# A lower bound that keeps the on-site repulsion, by freezing one spin at a time: H₅⁻ on a triangular lattice with spacing 0.85 Å

H₅⁻, on the sites (0,1), (1,0), (1,1), (2,0), (2,1) of a triangular lattice (axes at 60°) with spacing 0.85 Å. We keep all 6 electrons, in 5 atom-centred combinations of RHF/STO-6G orbitals. They are 1 = s(H1), 2 = s(H2), 3 = s(H3), 4 = s(H4), 5 = s(H5). Only the Coulomb integrals (pp|qq) are kept, and the mean field of the others is included in h.

H = Σ h_pq E_pq + ½ Σ (pq|rs) (E_pq E_rs − δ_qr E_ps), where E_pq = a†_p↑ a_q↑ + a†_p↓ a_q↓. It is defined by these rounded integrals, in units of 10 millihartree, with h_pq = h_qp and (pq|rs) = (qp|rs) = (rs|pq). Any others are zero.
h11 = −195, h22 = −215, h33 = −237, h44 = −215, h55 = −195, h12 = −31, h13 = −33, h14 = 11, h15 = 5, h23 = −22, h24 = −36, h25 = 11, h34 = −22, h35 = −33, h45 = −31
(11|11) = 89, (11|22) = 49, (11|33) = 51, (11|44) = 31, (11|55) = 27, (22|22) = 94, (22|33) = 49, (22|44) = 50, (22|55) = 31, (33|33) = 100, (33|44) = 49, (33|55) = 51, (44|44) = 94, (44|55) = 49, (55|55) = 89

Proved bounds are rounded outwards, gaps and percentages come from the printed bounds, and a number after “at most” is rounded up. Means, estimates and other approximate numbers below are rounded one at a time, so a list of them can miss its exact total in the last digit, and one that shows as zero may just be small.

The aim is to bound the lowest energy E of 6 electrons from below, by an argument whose matrices have only one row for each orbital. Write n1 = E_11, T12 = E_12 + E_21 and so on, and |A|² = A†A.

## A trial state

For an upper bound use a Gutzwiller state ψ. Start from the determinant with these molecular orbitals, given as unnormalized combinations of orbitals 1 to 5:
two electrons in each of (−1, 50, 7, 50, −1), (50, 13, 25, −15, −3) and (−3, −15, 25, 13, 50)
Expand it in occupations of the original orbitals, and multiply each term by g_p for every doubly occupied p, with g = (0.75, 0.8, 0.85, 0.8, 0.75).
Summing exactly over its 100 determinants gives, for the occupations and the main hops,
⟨n1⟩ ≈ 1.34, ⟨n2⟩ ≈ 1.23, ⟨n3⟩ ≈ 0.86, ⟨n4⟩ ≈ 1.23, ⟨n5⟩ ≈ 1.34, ⟨T12⟩ ≈ 0.72, ⟨T13⟩ ≈ 1.36, ⟨T14⟩ ≈ −0.95, ⟨T15⟩ ≈ −0.36, ⟨T23⟩ ≈ 0.19, ⟨T24⟩ ≈ 1.48, ⟨T25⟩ ≈ −0.95, ⟨T34⟩ ≈ 0.19, ⟨T35⟩ ≈ 1.36, ⟨T45⟩ ≈ 0.72
The one-electron part of H has the mean −1474.818 and the repulsion 717.354, both rounded up, so E ≤ −757.46.

## Dropping the fluctuations

Measure the charges from round values near their means, δn = n − (1.4, 1.2, 0.9, 1.2, 1.3), and let W = ½ Σ (pp|qq) δn_p δn_q, summed over all p and q. Then
H − W = −948.395 + 62.1 n1 + 63.8 n2 + 58.3 n3 + 62 n4 + 55.9 n5 − 31 T12 − 33 T13 + 11 T14 + 5 T15 − 22 T23 − 36 T24 + 11 T25 − 22 T34 − 33 T35 − 31 T45
Call the matrix of this one-electron operator F. Its eigenvalues, rounded down and checked exactly, are −16.47, 28.8, 57.03, 108.55 and 124.17. The Coulomb matrix (pp|qq) is positive definite, so dropping W and filling the lowest levels gives Onsager's bound, E ≥ −948.395 − 2·16.47 + 2·28.8 + 2·57.03 = −809.675.

That is about 52.22 below the upper bound, and ⟨W⟩ in ψ accounts for 47.27 of it, because hopping keeps the charges fluctuating:
⟨δn1²⟩ ≈ 0.38, ⟨δn2²⟩ ≈ 0.40, ⟨δn3²⟩ ≈ 0.42, ⟨δn4²⟩ ≈ 0.40, ⟨δn5²⟩ ≈ 0.38

## How much on-site repulsion can be kept

The next argument can handle on-site terms ½ u_p δn_p², so take as much of them out of W as leaves the rest a sum of squares. Then Σ u_p c_p² can't exceed Σ (pp|qq) c_p c_q for any charges c that add up to zero. The tightest limits from moving one charge between two orbitals, along with the tightest for each orbital, are
u1 + u2 ≤ 85, u1 + u3 ≤ 87, u3 + u5 ≤ 87, u4 + u5 ≤ 85
W is smallest on a pattern of charges near c = (−2, 3, 0, −3, 2), which gives the limit 4 u1 + 9 u2 + 9 u4 + 4 u5 ≤ 856.
Each unit of u_p gains about ½ ⟨δn_p²⟩, and the estimates here use unrounded values. Equal values can go up to about 32.9, for an estimated gain of 32.7. By this estimate, it is better to spend where the fluctuation is largest for its coefficient in these limits. Within the limits from every possible c, we maximize a weighted sum of the √(u_p + ū), where ū is the limit for equal values. We try weighting by the fluctuations, and then by how fast each u_p raises the next argument's bound, and keep the u with the higher bound. Tuning numerically gives
u = (37, 30, 36, 30, 37), with an estimated gain of 33.8.
With these values, the rest of W is smallest on a pattern of charges near c = (−1, 0, 2, 0, −1), which gives the limit u1 + 4 u3 + u5 ≤ 224.
The δn add up to zero, so eliminate δn5 from W′ = W − ½ Σ u_p δn_p² and complete the square in each of the others in turn. The weights are about 25, 8.5, 0.57 and 1.0, all positive, so W′ ≥ 0, and dropping it leaves a Hubbard model.

## Freezing one spin at a time

Let z_p = n_p − 1 and s_pσ = 2 a†_pσ a_pσ − 1, which is ±1. Then ½ u_p z_p² = Δ_p (1 + s_p↑ s_p↓), with Δ = u/4. Following Langer and Mattis, give half of this interaction to each spin. The up electrons then move in a potential ±Δ_p that the down electrons set:
K↑ = Σ M_pq (a†_p↑ a_q↑ − ½ δ_pq), with M_pq = f_pq + δ_pq Δ_p s_p↓,
and likewise for K↓. Off the diagonal, f = F. On it, f_pp = F_pp − u_p z̄_p − μ − v_p, where z̄ = z − δn is roughly the mean of z, and μ is a chemical potential, which is tuned, and usually puts zero between the filled and empty eigenvalues of f, or near a half-filled one. The terms v_p z_p are held back to cancel ones that the squares will produce, so v is adjusted to match those, both before and after the squares are rounded. Take
Δ = (9.25, 7.5, 9, 7.5, 9.25)
z̄ = (0.4, 0.2, −0.1, 0.2, 0.3)
μ = 79
v = (−3.4, −1.5, 0.9, −1.8, −3.3)
Then f has the diagonal (−28.3, −19.7, −18, −21.2, −30.9). The constant gains tr F + Σ Δ + ½ Σ u z̄² + μ Σ z, and becomes −948.395 + 302.1 + 42.5 + 6.005 + 79 = −518.79. So
H ≥ K↑ + K↓ − 518.79 − 3.4 z1 − 1.5 z2 + 0.9 z3 − 1.8 z4 − 3.3 z5

For two vectors χ and φ, let C = Σ χ_p a_p↑ and B = Σ (Mφ)_p a_p↑. The s_p↓ commute with every a_q↑, so B†B + BB† is just |Mφ|², and the terms with six fermion operators cancel between these two squares:
|wC + B|² + |wC† − B†|² = w² |χ|² + |Mφ|² + w ([C†, B] + [B†, C])
If the χ and φ run over dual bases, the commutators add up to 4K↑. Since s² = 1, |Mφ|² = φ·Qφ + 2 Σ Δ_p φ_p (fφ)_p s_p↓, where Q = f² + Δ². So, dividing by 4w and adding the two spins,
K↑ + K↓ ≥ −Σ (w |χ|² + φ·Qφ/w)/2 − Σ r_p z_p, with r_p = Δ_p Σ φ_p (fφ)_p/w,
where the unlabelled sums run over the basis, and each member has its own w > 0. Call the first sum the cost. The lower triangle of Q, rounded, is
1: 3082
2: 1873, 3306
3: 1803, 2281, 3551
4: 1143, 1274, 2314, 3368
5: 111, 1130, 1889, 2000, 3236

## Choosing the basis

The simplest choice makes χ = φ each orbital in turn, with w = √Q_pp. The cost is then about 55.5 + 57.5 + 59.6 + 58.0 + 56.9 = 287.5, which would give about −806.3 if the terms in z still cancelled. That wastes the off-diagonal part of Q. Replacing the basis vector φ⁽ᵏ⁾ by φ⁽ᵏ⁾ − x φ⁽ʲ⁾, and χ⁽ʲ⁾ by χ⁽ʲ⁾ + x χ⁽ᵏ⁾, keeps the bases dual. To second order it is best at x = Q_jk/(w_j (w_j + w_k)), where it gains Q_jk²/(2 w_j w_k (w_j + w_k)). These are the pairs with a Q_jk that is not rounded to zero, or the twelve largest if there are more, worked out from the unrounded Q.

| j, k | x | estimated gain |
| --- | --- | --- |
| 1, 2 | 0.30 | 4.86 |
| 1, 3 | 0.28 | 4.27 |
| 1, 4 | 0.18 | 1.78 |
| 1, 5 | 0.02 | 0.02 |
| 2, 3 | 0.34 | 6.49 |
| 2, 4 | 0.19 | 2.11 |
| 2, 5 | 0.17 | 1.71 |
| 3, 4 | 0.33 | 6.58 |
| 3, 5 | 0.27 | 4.52 |
| 4, 5 | 0.30 | 5.27 |

No basis can bring the cost below the trace of √Q, which is about 254.9. That is reached when Σ w χχᵀ = √Q, so take the χ from completing squares in √Q, which to first order gives the x above. We choose the basis before the last adjustment of v, and so with a Q slightly different from the one shown. The dual vectors φ form a triangular matrix. Round it to one decimal, move entries below its diagonal by 0.1 where that lowers the cost, and drop those that gain almost nothing. The χ are then the exact duals of the φ, and are shown rounded. Each w is near √(φ·Qφ/|χ|²), and each cost (w |χ|² + φ·Qφ/w)/2 is rounded up.

| φ | χ | φ·Qφ | w | cost |
| --- | --- | --- | --- | --- |
| (1, 0, 0, 0, 0) | (1, 0.3, 0.29, 0.187, −0.056) | 3082 | 50 | 61.13 |
| (−0.3, 1, 0, 0, 0) | (0, 1, 0.3, 0.09, 0.187) | 2460 | 47 | 52.8 |
| (−0.2, −0.3, 1, 0, 0) | (0, 0, 1, 0.3, 0.29) | 2107 | 42 | 49.74 |
| (−0.1, 0, −0.3, 1, 0) | (0, 0, 0, 1, 0.3) | 2209.1 | 45 | 49.08 |
| (0.2, −0.1, −0.2, −0.3, 1) | (0, 0, 0, 0, 1) | 1790 | 42 | 42.31 |

They give r ≈ (−3.35, −1.52, 0.94, −1.84, −3.33). Since |z_p| ≤ 1, what is left of Σ (v_p − r_p) z_p is at least −0.18. Hence
E ≥ −518.79 − 61.13 − 52.8 − 49.74 − 49.08 − 42.31 − 0.18 = −774.03
which closes 68% of the gap between Onsager's bound and the upper bound.

## Where the slack is

The lower bound is at most 16.57 below the upper bound. Evaluating each nonnegative part in ψ shows where that slack lies.

| part | slack |
| --- | --- |
| W′, the repulsion that was dropped | 13.47 |
| the squares of the first row | 0.61 |
| the squares of the second row | 0.55 |
| the squares of the third row | 0.67 |
| the squares of the fourth row | 0.50 |
| the squares of the fifth row | 0.55 |
| rounding, and the leftover terms in z | 0.21 |
| rounding of the total and of the rows above | 0.01 |

## Result

So −774.03 ≤ E ≤ −757.46 is proved for this Hamiltonian. The window is 16.57 wide (about 166 millihartree). Diagonalizing in floating point gives E ≈ −758.57, which isn't part of the proof.

# The same method for H₅⁻ on a triangular lattice with spacing 1.25 Å

H₅⁻, on the sites (0,1), (1,0), (1,1), (2,0), (2,1) of a triangular lattice (axes at 60°) with spacing 1.25 Å. We keep all 6 electrons, in 5 atom-centred combinations of RHF/STO-6G orbitals. They are 1 = s(H1), 2 = s(H2), 3 = s(H3), 4 = s(H4), 5 = s(H5). Only the Coulomb integrals (pp|qq) are kept, and the mean field of the others is included in h.

H = Σ h_pq E_pq + ½ Σ (pq|rs) (E_pq E_rs − δ_qr E_ps), where E_pq = a†_p↑ a_q↑ + a†_p↓ a_q↓. It is defined by these rounded integrals, in units of 10 millihartree, with h_pq = h_qp and (pq|rs) = (qp|rs) = (rs|pq). Any others are zero.
h11 = −166, h22 = −183, h33 = −198, h44 = −183, h55 = −166, h12 = −17, h13 = −17, h14 = 5, h15 = 3, h23 = −13, h24 = −18, h25 = 5, h34 = −13, h35 = −17, h45 = −17
(11|11) = 83, (11|22) = 38, (11|33) = 39, (11|44) = 23, (11|55) = 20, (22|22) = 86, (22|33) = 38, (22|44) = 39, (22|55) = 23, (33|33) = 88, (33|44) = 38, (33|55) = 39, (44|44) = 86, (44|55) = 38, (55|55) = 83

The aim is to bound the lowest energy E of 6 electrons from below, by an argument whose matrices have only one row for each orbital.

## A trial state

For an upper bound use a Gutzwiller state ψ. Start from the determinant with these molecular orbitals, given as unnormalized combinations of orbitals 1 to 5:
two electrons in each of (−1, 20, 3, 20, −1), (20, 5, 9, −6, −1) and (−1, −6, 9, 5, 20)
Expand it in occupations of the original orbitals, and multiply each term by g_p for every doubly occupied p, with g = (0.55, 0.6, 0.75, 0.6, 0.55).
Summing exactly over its 100 determinants gives, for the occupations and the main hops,
⟨n1⟩ ≈ 1.31, ⟨n2⟩ ≈ 1.23, ⟨n3⟩ ≈ 0.92, ⟨n4⟩ ≈ 1.23, ⟨n5⟩ ≈ 1.31, ⟨T12⟩ ≈ 0.65, ⟨T13⟩ ≈ 1.30, ⟨T14⟩ ≈ −0.95, ⟨T23⟩ ≈ 0.25, ⟨T24⟩ ≈ 1.36, ⟨T25⟩ ≈ −0.95, ⟨T34⟩ ≈ 0.25, ⟨T35⟩ ≈ 1.30, ⟨T45⟩ ≈ 0.65
The one-electron part of H has the mean −1175.049 and the repulsion 566.902, both rounded up, so E ≤ −608.14.

## Dropping the fluctuations

Measure the charges from round values near their means, δn = n − (1.3, 1.3, 0.9, 1.2, 1.3), and let W = ½ Σ (pp|qq) δn_p δn_q, summed over all p and q. Then
H − W = −780.15 + 38.5 n1 + 46.1 n2 + 33.6 n3 + 41.4 n4 + 37 n5 − 17 T12 − 17 T13 + 5 T14 + 3 T15 − 13 T23 − 18 T24 + 5 T25 − 13 T34 − 17 T35 − 17 T45
Its eigenvalues, rounded down and checked exactly, are −3.49, 22.45, 41.64, 61.81 and 74.17. The Coulomb matrix (pp|qq) is positive definite, so dropping W and filling the lowest levels gives Onsager's bound, E ≥ −780.15 − 2·3.49 + 2·22.45 + 2·41.64 = −658.95.

That is about 50.81 below the upper bound, and ⟨W⟩ in ψ accounts for 42.34 of it, because hopping keeps the charges fluctuating:
⟨δn1²⟩ ≈ 0.32, ⟨δn2²⟩ ≈ 0.33, ⟨δn3²⟩ ≈ 0.37, ⟨δn4²⟩ ≈ 0.33, ⟨δn5²⟩ ≈ 0.32

## How much on-site repulsion can be kept

The next argument can handle on-site terms ½ u_p δn_p², so take as much of them out of W as leaves the rest a sum of squares. Then Σ u_p c_p² can't exceed Σ (pp|qq) c_p c_q for any charges c that add up to zero. The tightest limits from moving one charge between two orbitals, along with the tightest for each orbital, are
u1 + u2 ≤ 93, u1 + u3 ≤ 93, u3 + u5 ≤ 93, u4 + u5 ≤ 93
W is smallest on a pattern of charges near c = (−1, 2, 0, −2, 1), which gives the limit u1 + 4 u2 + 4 u4 + u5 ≤ 382.
Equal values can go up to about 38.0, for an estimated gain of 31.9. Tuning numerically gives
u = (43, 35, 39, 35, 43), with an estimated gain of 32.7.
With these values, the rest of W is smallest on a pattern of charges near c = (−1, 1, 0, −1, 1), which gives the limit u1 + u2 + u4 + u5 ≤ 160.
The δn add up to zero, so eliminate δn5 from W′ = W − ½ Σ u_p δn_p² and complete the square in each of the others in turn. The weights are about 20, 7.2, 0.42 and 0.73, all positive, so W′ ≥ 0, and dropping it leaves a Hubbard model.

## Freezing one spin at a time

Take
Δ = (10.75, 8.75, 9.75, 8.75, 10.75)
z̄ = (0.3, 0.3, −0.1, 0.2, 0.3)
μ = 48
v = (−4.1, −1.6, 0.8, −1.6, −4.7)
Then f has the diagonal (−18.3, −10.8, −11.3, −12, −19.2). The constant gains tr F + Σ Δ + ½ Σ u z̄² + μ Σ z, and becomes −780.15 + 196.6 + 48.75 + 6.34 + 48 = −480.46. So
H ≥ K↑ + K↓ − 480.46 − 4.1 z1 − 1.6 z2 + 0.8 z3 − 1.6 z4 − 4.7 z5

The lower triangle of Q, rounded, is
1: 1062
2: 641, 1000
3: 608, 725, 1139
4: 325, 409, 741, 1028
5: 7, 326, 624, 676, 1096

## Choosing the basis

The simplest choice makes χ = φ each orbital in turn, with w = √Q_pp. The cost is then about 32.6 + 31.6 + 33.7 + 32.1 + 33.1 = 163.1, which would give about −643.6 if the terms in z still cancelled. That wastes the off-diagonal part of Q. These are the pairs with a Q_jk that is not rounded to zero, or the twelve largest if there are more, worked out from the unrounded Q.

| j, k | x | estimated gain |
| --- | --- | --- |
| 1, 2 | 0.31 | 3.10 |
| 1, 3 | 0.28 | 2.53 |
| 1, 4 | 0.15 | 0.78 |
| 1, 5 | 0.00 | 0.00 |
| 2, 3 | 0.35 | 3.77 |
| 2, 4 | 0.20 | 1.30 |
| 2, 5 | 0.16 | 0.78 |
| 3, 4 | 0.33 | 3.86 |
| 3, 5 | 0.28 | 2.60 |
| 4, 5 | 0.32 | 3.31 |

No basis can bring the cost below the trace of √Q, which is about 143.5. That is reached when Σ w χχᵀ = √Q, so take the χ from completing squares in √Q, which to first order gives the x above.

| φ | χ | φ·Qφ | w | cost |
| --- | --- | --- | --- | --- |
| (1, 0, 0, 0, 0) | (1, 0.3, 0.29, 0.116, −0.0772) | 1062.5 | 30 | 35.62 |
| (−0.3, 1, 0, 0, 0) | (0, 1, 0.3, 0.12, 0.196) | 711.4 | 25 | 28.52 |
| (−0.2, −0.3, 1, 0, 0) | (0, 0, 1, 0.4, 0.32) | 669.7 | 23 | 29.08 |
| (0, 0, −0.4, 1, 0) | (0, 0, 0, 1, 0.3) | 617 | 24 | 25.94 |
| (0.2, −0.1, −0.2, −0.3, 1) | (0, 0, 0, 0, 1) | 598.2 | 24 | 24.47 |

They give r ≈ (−4.04, −1.66, 0.73, −1.60, −4.75). Since |z_p| ≤ 1, what is left of Σ (v_p − r_p) z_p is at least −0.24. Hence
E ≥ −480.46 − 35.62 − 28.52 − 29.08 − 25.94 − 24.47 − 0.24 = −624.33
which closes 68% of the gap between Onsager's bound and the upper bound.

## Where the slack is

The lower bound is at most 16.19 below the upper bound.

| part | slack |
| --- | --- |
| W′, the repulsion that was dropped | 9.60 |
| the squares of the first row | 1.38 |
| the squares of the second row | 1.15 |
| the squares of the third row | 1.26 |
| the squares of the fourth row | 1.32 |
| the squares of the fifth row | 1.20 |
| rounding, and the leftover terms in z | 0.28 |

## Result

So −624.33 ≤ E ≤ −608.14 is proved for this Hamiltonian. The window is 16.19 wide (about 162 millihartree). Diagonalizing in floating point gives E ≈ −609.67, which isn't part of the proof.

# The same method for H₅⁻ on a triangular lattice with spacing 1.85 Å

H₅⁻, on the sites (0,1), (1,0), (1,1), (2,0), (2,1) of a triangular lattice (axes at 60°) with spacing 1.85 Å. We keep all 6 electrons, in 5 atom-centred combinations of RHF/STO-6G orbitals. They are 1 = s(H1), 2 = s(H2), 3 = s(H3), 4 = s(H4), 5 = s(H5). Only the Coulomb integrals (pp|qq) are kept, and the mean field of the others is included in h.

H = Σ h_pq E_pq + ½ Σ (pq|rs) (E_pq E_rs − δ_qr E_ps), where E_pq = a†_p↑ a_q↑ + a†_p↓ a_q↓. It is defined by these rounded integrals, in units of 10 millihartree, with h_pq = h_qp and (pq|rs) = (qp|rs) = (rs|pq). Any others are zero.
h11 = −134, h22 = −147, h33 = −159, h44 = −147, h55 = −134, h12 = −7, h13 = −7, h14 = 1, h15 = 1, h23 = −6, h24 = −7, h25 = 1, h34 = −6, h35 = −7, h45 = −7
(11|11) = 79, (11|22) = 28, (11|33) = 28, (11|44) = 16, (11|55) = 14, (22|22) = 80, (22|33) = 28, (22|44) = 28, (22|55) = 16, (33|33) = 80, (33|44) = 28, (33|55) = 28, (44|44) = 80, (44|55) = 28, (55|55) = 79

The aim is to bound the lowest energy E of 6 electrons from below, by an argument whose matrices have only one row for each orbital.

## A trial state

For an upper bound use a Gutzwiller state ψ. Start from the determinant with these molecular orbitals, given as unnormalized combinations of orbitals 1 to 5:
two electrons in each of (−3, 50, 10, 50, −3), (50, 12, 19, −11, −2) and (−2, −11, 19, 12, 50)
Expand it in occupations of the original orbitals, and multiply each term by g_p for every doubly occupied p, with g = (0.2, 0.3, 0.45, 0.3, 0.2).
Summing exactly over its 100 determinants gives, for the occupations and the main hops,
⟨n1⟩ ≈ 1.20, ⟨n2⟩ ≈ 1.23, ⟨n3⟩ ≈ 1.13, ⟨n4⟩ ≈ 1.23, ⟨n5⟩ ≈ 1.20, ⟨T12⟩ ≈ 0.47, ⟨T13⟩ ≈ 0.93, ⟨T23⟩ ≈ 0.28, ⟨T24⟩ ≈ 0.98, ⟨T34⟩ ≈ 0.28, ⟨T35⟩ ≈ 0.93, ⟨T45⟩ ≈ 0.47
The one-electron part of H has the mean −895.783 and the repulsion 424.483, both rounded up, so E ≤ −471.30.

## Dropping the fluctuations

Measure the charges from round values near their means, δn = n − (1.2, 1.3, 1.1, 1.2, 1.2), and let W = ½ Σ (pp|qq) δn_p δn_q, summed over all p and q. Then
H − W = −634.12 + 24.5 n1 + 34.2 n2 + 26.2 n3 + 29 n4 + 23.3 n5 − 7 T12 − 7 T13 + T14 + T15 − 6 T23 − 7 T24 + T25 − 6 T34 − 7 T35 − 7 T45
Its eigenvalues, rounded down and checked exactly, are 8.82, 19.57, 30.28, 36.11 and 42.4. The Coulomb matrix (pp|qq) is positive definite, so dropping W and filling the lowest levels gives Onsager's bound, E ≥ −634.12 + 2·8.82 + 2·19.57 + 2·30.28 = −516.78.

That is about 45.48 below the upper bound, and ⟨W⟩ in ψ accounts for 29.42 of it, because hopping keeps the charges fluctuating:
⟨δn1²⟩ ≈ 0.19, ⟨δn2²⟩ ≈ 0.23, ⟨δn3²⟩ ≈ 0.23, ⟨δn4²⟩ ≈ 0.23, ⟨δn5²⟩ ≈ 0.19

## How much on-site repulsion can be kept

The next argument can handle on-site terms ½ u_p δn_p², so take as much of them out of W as leaves the rest a sum of squares. Then Σ u_p c_p² can't exceed Σ (pp|qq) c_p c_q for any charges c that add up to zero. The tightest limits from moving one charge between two orbitals, along with the tightest for each orbital, are
u1 + u2 ≤ 103, u1 + u3 ≤ 103, u3 + u5 ≤ 103, u4 + u5 ≤ 103
W is smallest on a pattern of charges near c = (−1, 2, 0, −2, 1), which gives the limit u1 + 4 u2 + 4 u4 + u5 ≤ 450.
Equal values can go up to about 44.9, for an estimated gain of 24.1. Tuning numerically gives
u = (47, 44, 46, 42, 47), with an estimated gain of 24.2.
With these values, the rest of W is smallest on a pattern of charges near c = (0, −1, 1, 1, −1), which gives the limit u2 + u3 + u4 + u5 ≤ 183.
The δn add up to zero, so eliminate δn5 from W′ = W − ½ Σ u_p δn_p² and complete the square in each of the others in turn. The weights are about 18, 5.5, 0.45 and 1.0, all positive, so W′ ≥ 0, and dropping it leaves a Hubbard model.

## Freezing one spin at a time

Take
Δ = (11.75, 11, 11.5, 10.5, 11.75)
z̄ = (0.2, 0.3, 0.1, 0.2, 0.2)
μ = 30
v = (−5.2, −2.7, −1.7, −2.8, −5.6)
Then f has the diagonal (−9.7, −6.3, −6.7, −6.6, −10.5). The constant gains tr F + Σ Δ + ½ Σ u z̄² + μ Σ z, and becomes −634.12 + 137.2 + 56.5 + 4.93 + 30 = −405.49. So
H ≥ K↑ + K↓ − 405.49 − 5.2 z1 − 2.7 z2 − 1.7 z3 − 2.8 z4 − 5.6 z5

The lower triangle of Q, rounded, is
1: 332
2: 148, 296
3: 144, 162, 347
4: 68, 112, 164, 289
5: 15, 67, 149, 156, 348

## Choosing the basis

The simplest choice makes χ = φ each orbital in turn, with w = √Q_pp. The cost is then about 18.2 + 17.2 + 18.6 + 17.0 + 18.7 = 89.7, which would give about −495.2 if the terms in z still cancelled. That wastes the off-diagonal part of Q. These are the pairs with a Q_jk that is not rounded to zero, or the twelve largest if there are more, worked out from the unrounded Q.

| j, k | x | estimated gain |
| --- | --- | --- |
| 1, 2 | 0.23 | 0.99 |
| 1, 3 | 0.21 | 0.83 |
| 1, 4 | 0.11 | 0.21 |
| 1, 5 | 0.02 | 0.01 |
| 2, 3 | 0.26 | 1.14 |
| 2, 4 | 0.19 | 0.63 |
| 2, 5 | 0.11 | 0.20 |
| 3, 4 | 0.25 | 1.19 |
| 3, 5 | 0.22 | 0.86 |
| 4, 5 | 0.26 | 1.07 |

No basis can bring the cost below the trace of √Q, which is about 83.8. That is reached when Σ w χχᵀ = √Q, so take the χ from completing squares in √Q, which to first order gives the x above.

| φ | χ | φ·Qφ | w | cost |
| --- | --- | --- | --- | --- |
| (1, 0, 0, 0, 0) | (1, 0.2, 0.24, 0.07, −0.04) | 332.2 | 17 | 19.16 |
| (−0.2, 1, 0, 0, 0) | (0, 1, 0.2, 0.14, 0.07) | 249.78 | 15 | 16.31 |
| (−0.2, −0.2, 1, 0, 0) | (0, 0, 1, 0.2, 0.24) | 261.8 | 15 | 16.96 |
| (0, −0.1, −0.2, 1, 0) | (0, 0, 0, 1, 0.2) | 224.2 | 15 | 15.28 |
| (0.1, 0, −0.2, −0.2, 1) | (0, 0, 0, 0, 1) | 262.6 | 16 | 16.21 |

They give r ≈ (−5.248, −2.724, −1.779, −2.715, −5.581). Since |z_p| ≤ 1, what is left of Σ (v_p − r_p) z_p is at least −0.26. Hence
E ≥ −405.49 − 19.16 − 16.31 − 16.96 − 15.28 − 16.21 − 0.26 = −489.67
which closes 60% of the gap between Onsager's bound and the upper bound.

## Where the slack is

The lower bound is at most 18.37 below the upper bound.

| part | slack |
| --- | --- |
| W′, the repulsion that was dropped | 5.21 |
| the squares of the first row | 2.70 |
| the squares of the second row | 2.73 |
| the squares of the third row | 2.54 |
| the squares of the fourth row | 2.70 |
| the squares of the fifth row | 2.21 |
| rounding, and the leftover terms in z | 0.29 |
| rounding of the total and of the rows above | −0.01 |

## Result

So −489.67 ≤ E ≤ −471.30 is proved for this Hamiltonian. The window is 18.37 wide (about 184 millihartree). Diagonalizing in floating point gives E ≈ −473.07, which isn't part of the proof.